TM gap above band 1 of a hexagonal photonic crystal of round rods, with plane group p3

Light in the plane of an infinite crystal obeys −∇²E = (2πν)² εE, for the field perpendicular to the plane, where ν is 1 over the vacuum wavelength. The cell is spanned by two unit vectors 120° apart. With centres in fractional coordinates, ε = 16 in discs of radius 0.06 centred at (0, 3/4), (1/4, 1/4) and (3/4, 0); ε = 16 in a disc of radius 0.09 centred at (2/3, 1/3); and ε = 1 elsewhere. Bound max ν₁(k) and min ν₂(k) over the Brillouin zone.

Bounds, including that on |k|, are rounded outwards (lower ones down, upper ones up). So are the percentages that bound gap/midgap, which come from the printed bounds on ν.

Wave vectors are listed in the reciprocal basis, so exp(2πi G·r) is periodic for integers G = (h, j), and |G|² = (4/3)[h² + hj + j²]. The discs fill f = 3×π×0.06²/(√3/2) ≈ 0.03918 and π×0.09²/(√3/2) ≈ 0.02938 of the cell. So ε has mean 2.028 and Fourier coefficients 15 × Σ f F S, where F = 2J₁(x)/x at x = 2π|G| × radius, and S is the mean of exp(−2πi G·r) over the centres. These are the first few, with each entry calculated from unrounded values:

G | G² | x | F | S | coefficient
(1, 0) | 4/3 | 0.44, 0.65 | 0.976, 0.948 | 0.333, −0.5 + 0.866i | −0.018 + 0.362i
(1, 1) | 4 | 0.75, 1.13 | 0.931, 0.848 | −0.333 + 0.667i, 1 | 0.192 + 0.365i
(2, 0) | 16/3 | 0.87, 1.31 | 0.908, 0.801 | −0.333, −0.5 − 0.866i | −0.355 − 0.306i
(1, 2) | 28/3 | 1.15, 1.73 | 0.843, 0.671 | −0.333 + 0.667i, −0.5 − 0.866i | −0.313 + 0.074i
(2, 1) | 28/3 | 1.15, 1.73 | 0.843, 0.671 | −0.333 + 0.667i, −0.5 + 0.866i | −0.313 + 0.586i
(3, 0) | 12 | 1.31, 1.96 | 0.801, 0.591 | 0.333, 1 | 0.418
(2, 2) | 16 | 1.51, 2.26 | 0.741, 0.483 | −0.333, 1 | 0.068

Write [g] for a function's matrix in the kept plane waves. Ritz's method, with [ε], gives upper bounds. By Cauchy–Schwarz, multiplication by a positive g is at least the operator that is [1/g]⁻¹ on those waves and 0 on the rest. Apply that to g = c − ε, with a constant c > 16. The omitted waves then decouple and see ε = c. So replacing [ε] by c − [1/g]⁻¹ gives lower bounds, so long as each omitted wave has |k + G|² ≥ cν².

For example, at k = (1/2, 0) keep the two waves with |k + G|² = 1/3, the next having 1. The better standing wave puts 0.0686 + 0.0241 of its square in the discs, so ν₁² ≤ (1/3)/(0.0927×16 + 0.9073×1), or ν₁ ≤ 0.374. For ν = 0.227, c ≈ 19.41, and the replacement's larger eigenvalue is c − 1/(0.0927×0.29326 + 0.9073×0.054318) ≈ 6.333, at most |k|²/ν² ≈ 6.469. So ν₁ ≥ 0.227 there.

Symmetry and time reversal leave 1/6 of the zone, a triangle with corners Γ = (0, 0), K′ = (2/3, −1/3) and K = (1/3, 1/3). There |k| ≤ 0.6667, so c = (least omitted |G| − 0.6667)²/0.58², rounded down, serves up to ν = 0.58. Where a coarse search puts the edges:

waves | next G² | c | ν₁ at K′ | ν₂ at M = (1/2, 0) | time
13 | 16/3 | 8.02 | ≤ 0.392, no lower bound | ≤ 0.432, no lower bound | 4 ms
43 | 52/3 | 36.3 | [0.353, 0.376] | [0.389, 0.422] | 14 ms
121 | 48 | 116 | [0.3702, 0.3732] | [0.4138, 0.4176] | 69 ms
349 | 388/3 | 340 | [0.37237, 0.37292] | [0.41631, 0.41706] | 0.96 s

With 349 waves, the symmetry points and corners have:

k | vacuum ν² | ν₁ | ν₂
Γ | 0, 4/3 (×6) | [0.000, 0.001] | [0.536, 0.538]
M = (1/2, 0) | 1/3 (×2) | [0.345, 0.347] | [0.416, 0.418]
K′ | 4/9 (×3) | [0.372, 0.373] | [0.442, 0.444]

The quadratic form is convex in k. So on a triangle, the top Ritz value in the centre's lowest state is greatest at a corner, and bounds ν₁ from above. Five triangles give ν₁ ≤ 0.4190:

corners | its ν there
Γ, (1/3, −1/6), (1/6, 1/6) | 0.0175, 0.2310, 0.2310
(1/6, 1/6), (1/3, −1/6), (1/3, 1/12) | 0.2283, 0.2284, 0.2977
(1/6, 1/6), (1/3, 1/12), (1/4, 1/4) | 0.2315, 0.2946, 0.3301
(1/4, 1/4), (1/3, 1/12), K | 0.3280, 0.3031, 0.4050
(1/3, −1/6), K′, K | 0.2490, 0.4175, 0.4190

For ν₂, take the lower-bound form, replace it by its tangent in k at the centre, and add a large penalty, of rank one, on its own lowest state there. The least eigenvalue is then at most ν₂², and concave in k, so it's least at a corner. Five triangles give ν₂ ≥ 0.3833:

corners | its ν there
Γ, (1/3, −1/6), (1/6, 1/6) | 0.5298, 0.4854, 0.4854
(1/6, 1/6), (1/3, −1/6), (1/3, 1/12) | 0.4896, 0.4846, 0.4538
(1/6, 1/6), (1/3, 1/12), K | 0.4858, 0.4543, 0.4054
(1/3, −1/6), (1/2, 0), K | 0.4635, 0.3956, 0.3854
(1/3, −1/6), K′, (1/2, 0) | 0.4758, 0.4102, 0.3833

Now bisect the worst cell repeatedly, each half keeping its parent's bound if that is better.

triangles | max ν₁ ≤ | min ν₂ ≥ | gap/midgap ≥ | time
1 + 1 | 0.4389 | 0.3481 | not proved | 0.4 s
5 + 5 | 0.4190 | 0.3833 | not proved | 2.4 s
20 + 20 | 0.3762 | 0.4090 | 8.3% | 9.8 s
80 + 80 | 0.3730 | 0.4163 | 10.9% | 38 s

So 0.3730 < ν < 0.4163 has no TM mode. Conversely ν₁ ≥ 0.37237 at K′ and ν₂ ≤ 0.41706 at M = (1/2, 0), which encloses both edges and limits the ratio to 11.4%. Before rounding, the cutoff's uncertainty in those two levels makes up nearly all of the enclosures' combined width. The Ritz states of ν₁ at K and ν₂ at M = (1/2, 0) hold 79% and 59% of their electric energy where ε = 16.

TE modes fill this gap: band 1 runs from 0 at Γ to above 0.579 at K′.

With 151 waves and other sizes:

radius | max ν₁ | min ν₂
0.045, 0.075 | [0.415, 0.421] | [0.466, 0.473]
0.055, 0.085 | [0.383, 0.388] | [0.430, 0.435]
0.065, 0.095 | [0.356, 0.360] | [0.396, 0.401]
0.075, 0.105 | [0.332, 0.336] | [0.366, 0.371]

Raising ε anywhere lowers every frequency, so 0.388 < ν < 0.396 stays free of TM modes even if each radius errs independently by up to 0.005.